Casimir inequalities for the spin-1 Heisenberg chain of linked three-pointed stars

Each cell n ∈ ℤ has spins aₙ, bₙ, cₙ and dₙ of length 1 (ħ = 1), and

H = Σₙ [aₙ·bₙ + bₙ·cₙ + bₙ·dₙ + dₙ·aₙ₊₁].

Bound the ground-state energy per cell, e, in exact rationals by adding angular momenta.

Bounds and percentage ranges are rounded outwards (lower ends down, upper ends up), but a fraction's decimal after ≈ is rounded to the nearest. The gap and percentages come from the printed bounds.

Averaged over n, let x = ⟨aₙ·bₙ + bₙ·dₙ⟩/2, y = ⟨bₙ·cₙ⟩ and z = ⟨dₙ·aₙ₊₁⟩, so that e = 2x + y + z. A block here is two groups of spins, with one coupling inside each and one between them. The pairs in a group of total length A add up to [A(A + 1) − Σs(s + 1)]/2, and groups of lengths A ≥ B have a scalar product in [−B(A + 1), AB]. A block's lowest level, averaged over its images under the lattice's symmetries, is a linear inequality on the means, and a linear program combines these.

Single bonds give x ≥ −2, y ≥ −2 and z ≥ −2, so e ≥ −4 − 2 − 2 = −8.

Blocks of three spins:
- b₁·(a₁ + c₁) ≥ −1×(2 + 1), so x + y ≥ −3 (the last optimum had −4).
- a₂·(d₁ + b₂) ≥ −1×(2 + 1), so x + z ≥ −3 (was −4).
Then e = (x + y) + (x + z) ≥ −3 − 3 = −6. An optimal point is x = −1, y = −2, z = −2. Such blocks of four, five or six gain nothing in x, y and z alone.

All two-group blocks of up to six among seven consecutive spins (ordered a₁, b₁, c₁, d₁, a₂, …), with 16 unknowns, stay at −6.

From above, take products of blocks in which two groups at full length are coupled to their least total spin. The projection theorem gives the moments, and a bond between blocks has their product. Periods of 1 and 2 cells were searched.
- Single spins, repeated every two cells: point a₁, c₁, d₁, b₂ up and b₁, a₂, c₂, d₂ down. Then x = −1, y = −1 and z = −1, so e ≤ −4.
- Pairs: nothing lower was found.
- Up to five spins, repeated every two cells: couple a₁ + c₁ + d₁ (spin 3) with b₁ to total spin 2, pointing up, so that, for example, ⟨a₁·b₁⟩ = −4/3, ⟨aᶻ₁⟩ = 8/9 and ⟨bᶻ₁⟩ = −2/3; likewise a₂ + c₂ + d₂ with b₂, pointing down. Then x = −4/3, y = −4/3 and z = −64/81, so e ≤ −388/81 ≈ −4.7901.

Numerically, locally translation-invariant density matrices on 7 spins certify e ≥ −5.416 (1 s for the best cluster tried), and a matrix-product state of bond dimension 32 certifies e ≤ −5.329 (0.7 s). The gap between the rational bounds −6 and −388/81 is 1.21, about 23% of |e| ≈ 5.329. By the numerical bounds, the rational lower bound's own error is 48 to 56% of that gap.

The matrix-product state has x = −1.147, y = −1.492 and z = −1.543 (uncertified). Its excess over −6 is the sum of each inequality's slack times its multiplier:

inequality | slack | multiplier | product
x + y ≥ −3 | 0.361 | 1 | 0.361
x + z ≥ −3 | 0.310 | 1 | 0.310

These products, from the rounded means, add up to 0.671.